An image state outside a dielectric in a pressing field

The image charge is 0.5, and its plane lies β = 0.5 behind the wall, so v = 0.125/(z + 0.5). In atomic units H = −½ d²/dz² + V on the continuum z > 0, with a hard wall at 0 and V = −v + 0.002z. Enclose E, the third level.

Bounds are rounded outwards (lower ones down, upper ones up), and coefficients so as to lower each tangent and raise the parabola. Gaps and percentages come from the printed numbers.

Near 0, v ≈ 0.25 − 0.5z, and far out v ≈ 0.125/z − 0.0625/z². Since V ≥ −0.125/z, the Coulomb level with two nodes, n = 3, gives E ≥ −0.125²/(2·3²) = −1/1152. V is convex in 1/z, so it lies above its tangent at z = 16, 0.06377 − 0.6296/z. Hence E ≥ 0.06377 − 0.6296²/(2·3²) ≥ 0.04174. V is concave in z², so it lies below the parabola 0.01508 + 0.0000484z² that touches at z = 23. Its frequency is ω = √0.0000968, so E ≤ 0.01508 + 5.5ω ≤ 0.0692.

Some values, each from the unrounded v:
z | z·v | V | tangent | parabola
0.7 | 0.0729 | −0.103 | −0.836 | 0.0151
2 | 0.100 | −0.0460 | −0.251 | 0.0153
5 | 0.114 | −0.0127 | −0.0622 | 0.0163
10 | 0.119 | 0.00810 | 8.10e-4 | 0.0199
20 | 0.122 | 0.0339 | 0.0323 | 0.0344
30 | 0.123 | 0.0559 | 0.0428 | 0.0586
50 | 0.124 | 0.0975 | 0.0512 | 0.136
100 | 0.124 | 0.199 | 0.0575 | 0.499

Temple's E ≥ ⟨H⟩ − variance/(ρ − ⟨H⟩) needs a floor ρ under all but three levels. The tangent at z = 19, with n = 4, gives 0.0758 − 0.8407²/(2·4²) ≥ 0.0537, which is below E. Counting nodes in a staircase below V gives ρ = 0.0772.

Lehmann's and Ritz's bounds from z (1 + αz)exp(−αz), with a geometric sequence of α chosen afresh in each row. The moments (uncertified) are Ritz's, and the variance is that of the mixture with the highest Temple bound. Gaps are relative to the last ⟨v⟩.
functions | first α | ratio | ⟨z⟩ | ⟨v⟩ | variance | lower | upper | gap/⟨v⟩ | seconds, given the α
3 | 0.17 | 1.2 | 25.4 | 0.00940 | 1.7e-4 | 0.051 | 0.065 | 1.6 | 0.01
4 | 0.2 | 1.2 | 24.0 | 0.00869 | 6.8e-5 | 0.0577 | 0.0623 | 0.51 | 0.02
5 | 0.2 | 1.3 | 22.9 | 0.00890 | 3.5e-5 | 0.0593 | 0.0616 | 0.26 | 0.02
7 | 0.2 | 1.2 | 21.7 | 0.00911 | 1.1e-5 | 0.06036 | 0.06087 | 0.057 | 0.02
10 | 0.2 | 1.2 | 21.9 | 0.00897 | 1.9e-6 | 0.060768 | 0.060803 | 0.0039 | 0.03
14 | 0.09 | 1.2 | 21.9 | 0.00897 | 2.2e-8 | 0.0607877 | 0.0607889 | 1.3e-4 | 0.04
19 | 0.08 | 1.2 | 21.9 | 0.00897 | 2.7e-9 | 0.06078860 | 0.06078876 | 1.8e-5 | 0.06

So 0.06078860 ≤ E ≤ 0.06078876. Half of the variance comes from z < 18 with three functions, and from z < 27 with 19. Relative to ⟨v⟩, the earlier lower bounds fall short of the best upper one by 687% (Coulomb) and 212% (tangent).

Varying the pressing field:
the pressing field | tangent | parabola | lower | upper
0.0007 | 0.01908 | 0.03327 | 0.0281207 | 0.0281213
0.0014 | 0.03221 | 0.05401 | 0.0469454 | 0.0469465
0.002 | 0.04174 | 0.0692 | 0.0607886 | 0.0607888
0.0028 | 0.0535 | 0.08726 | 0.0773642 | 0.0773659
0.0056 | 0.0878 | 0.1405 | 0.1263123 | 0.1263193